A spin-8 Bose gas with collision energies 7, 0, 4, 3, 1, 4, 4, 4, 5: bounds for all particle numbers

N bosons of spin f = 8 share one spatial mode, so each has 17 states. With n_F the number of pairs of total spin F = 0, 2, 4, 6, 8, 10, 12, 14, 16,
H = 7 n₀ + 4 n₄ + 3 n₆ + n₈ + 4 n₁₀ + 4 n₁₂ + 4 n₁₄ + 5 n₁₆.
Bound the ground-state energy E_N for every N, and the energy per pair e = lim 2E_N/N².

After allowing for any numerical error, bounds are rounded outwards (lower ones down, upper ones up), and the certificate's constant and x_F terms down. Gaps and percentages come from the printed numbers, and pair fractions are rounded to sum to 1.

The energy per pair is linear in the fractions x_F of pairs with each F, and any condensate bounds it from above. In one Zeeman state the x_F are squared Clebsch–Gordan coefficients, and the energies are about 5 for |8⟩, 4.516 for |7⟩, 4.400 for |6⟩, 4.346 for |5⟩, 3.635 for |4⟩, 3.747 for |3⟩, 3.889 for |2⟩, 3.481 for |1⟩ and 3.815 for |0⟩. The lowest has x = (0, 36/323, 360/4199, 630/7429, 504/5681, 2156/22287, 24024/215441, 33033/230299, 327184/1178589). Among all superpositions of two Zeeman states, the following have the two lowest interior minima. The state √p |7⟩ + √(1 − p) |−6⟩ has at most (140/31) p² + (3956/899) (1 − p)² + 3.9814 p(1 − p), which is at most 3.224 at p = 0.488. The state √p |4⟩ + √(1 − p) |−2⟩ has at most 3.6353 p² + 3.8895 (1 − p)² + 5.4246 p(1 − p), which is at most 3.230 at p = 0.561. Varying all 17 amplitudes gives e ≤ 2.979, with x ≈ (0, 0.068, 0.007, 0.027, 0.295, 0.070, 0.159, 0.211, 0.163).

For k = 1, …, 16, the rank-k multipole's square, N + 2 Σ R_k(F) n_F with the 6j symbol R_k(F) = 17{8 8 F; 8 8 k}, isn't negative. So G_k = Σ R_k(F) x_F ≥ −1/(N − 1), which tends to 0. Minimizing over the x_F under such conditions bounds e from below. Start from e ≥ 0 at x₂ = 1, and each time impose the violated one that gains most. Only the closest runners-up are named, and bounds come from the unrounded minima.
1. G₁ = (−72 x₀ − 69 x₂ − 62 x₄ − 51 x₆ − 36 x₈ − 17 x₁₀ + 6 x₁₂ + 33 x₁₄ + 64 x₁₆)/72 is −23/24 there. Imposing G₁ ≥ 0 gives e ≥ 2.440, at x₈ = 16/25 and x₁₆ = 9/25. In its place, G₅ (which was −0.44) would give 1.531, G₁₂ (which was −0.49) would give 1.047 and G₁₀ (which was −0.42) would give 0.884.
2. G₅ = (−65208 x₀ − 28457 x₂ + 18326 x₄ + 24409 x₆ − 8844 x₈ − 21593 x₁₀ + 14586 x₁₂ + 5577 x₁₄ + 10816 x₁₆)/65208 is −0.0271 there. Imposing G₅ ≥ 0 gives e ≥ 2.566, at x₆ ≈ 0.049, x₈ ≈ 0.584 and x₁₆ ≈ 0.367. In its place, G₈ (which was −0.13) would give 2.532, G₁₁ (which was −0.20) would give 2.510 and G₇ (which was −0.088) would give 2.490.
3. G₁₁ = (−78660 x₀ + 38985 x₂ − 29325 x₄ + 25845 x₆ − 25074 x₈ + 19861 x₁₀ + 17561 x₁₂ + 1721 x₁₄ + 16 x₁₆)/78660 is −0.170 there. Imposing G₁₁ ≥ 0 gives e ≥ 2.750, at x₂ ≈ 0.145, x₆ ≈ 0.102, x₈ ≈ 0.330 and x₁₆ ≈ 0.423. In its place, G₈ (which was −0.10) would give 2.622.
4. G₁₂ ≈ x₀ − 0.4939 x₂ + 0.3465 x₄ − 0.2138 x₆ − 0.008 x₈ + 0.343 x₁₀ + 0.0961 x₁₂ + 0.0055 x₁₄ + 4×10⁻⁵ x₁₆ is −0.0960 there. Imposing G₁₂ ≥ 0 gives e ≥ 2.892, at x₂ ≈ 0.062, x₈ ≈ 0.286, x₁₀ ≈ 0.037, x₁₂ ≈ 0.187 and x₁₄ ≈ 0.428. In its place, G₁₀ (which was −0.052) would give 2.762.
5. G₂ = (2280 x₀ + 1999 x₂ + 1390 x₄ + 565 x₆ − 300 x₈ − 965 x₁₀ − 1126 x₁₂ − 415 x₁₄ + 1600 x₁₆)/2280 is −0.169 there. Imposing G₂ ≥ 0 gives e ≥ 2.909, at x₂ ≈ 0.0756, x₈ ≈ 0.3265, x₁₀ ≈ 0.0502, x₁₂ ≈ 0.2291, x₁₄ ≈ 0.1273 and x₁₆ ≈ 0.1913. In its place, G₄ (which was −0.091) would give 2.902.
6. G₈ = (56810 x₀ − 7475 x₂ − 15755 x₄ + 20065 x₆ − 12219 x₈ + 3133 x₁₀ − 455 x₁₂ + 16393 x₁₄ + 676 x₁₆)/56810 is −0.0402 there. Imposing G₈ ≥ 0 gives e ≥ 2.961, at x₂ ≈ 0.062, x₆ ≈ 0.035, x₈ ≈ 0.309, x₁₀ ≈ 0.072, x₁₂ ≈ 0.152, x₁₄ ≈ 0.199 and x₁₆ ≈ 0.171. In its place, G₇ (which was −0.054) would give 2.949.
All 16 now hold. As Σ x_F = 1,
7 x₀ + 4 x₄ + 3 x₆ + x₈ + 4 x₁₀ + 4 x₁₂ + 4 x₁₄ + 5 x₁₆ ≥ 2.9609 + 1.279 G₁ + 1.856 G₅ + 2.022 G₁₁ + 5.022 G₁₂ + 0.8237 G₂ + 1.288 G₈ + 2.0624 x₀ + 0.4876 x₄,
so for every N, 2.9609 N(N − 1) − 12.2907 N ≤ 2E_N ≤ 2.979 N(N − 1). This certificate is rounded. The unrounded one, which isn't printed, proves the stronger 2.961.

Unrounded, the best condensate has, for k ≤ 8, G₁ ≈ 0, G₂ ≈ 0, G₃ ≈ 0.066, G₄ ≈ 0.0075, G₅ ≈ 0, G₆ ≈ 0.16, G₇ ≈ 0.0081, G₈ ≈ 0.00045. With its energy rounded up to 2.979, the excess of 0.0181 over 2.9609 comes from the certificate's terms (multiplier times value in the unrounded state), led by 2.022·0.00375 for G₁₁ (42%), 5.022·0.00106 for G₁₂ (29%), 0.4876·0.00718 for x₄ (19%) and 1.288·0.000452 for G₈ (3%). The other 7% is rounding.

Any q of the bosons have at least the q-particle ground energy, so that energy per pair also bounds e. It can be taken for the plain H, or after subtracting the best multiples of the G_k.
q | levels | e ≥, plain | e ≥, with G_k | gap | time
2 | 9 | 0.000 | 2.961 | 2.5% | 3 ms
3 | 41 | 0.999 | 2.961 | 2.5% | 0.2 s
4 | 177 | 1.983 | 2.961 | 2.5% | 1 s
Gaps are shares of 188/51 − 2.979, the gain over the mean pair energy. So 2.961 ≤ e ≤ 2.979, with the lower bound from the unrounded certificate. With the energy capped at that upper bound, the linear program proves that the optimal condensate has x₀ ≤ 0.006 and a spin per boson, √(72 G₁), of at most 1.00.

At finite N, the bounds on E_N are:
N | ≥ (same certificate) | ≥ (linear program at this N) | ≤ (diagonalization) | ≤ (condensate)
4 | −6.9 | 8.8 | 11.9 | 17.9
5 | −1.2 | 17.2 | 21.1 | 29.8
6 | 7.5 | 28.2 | 33.2 | 44.7
8 | 33.7 | 57.7 | 69.2 | 83.5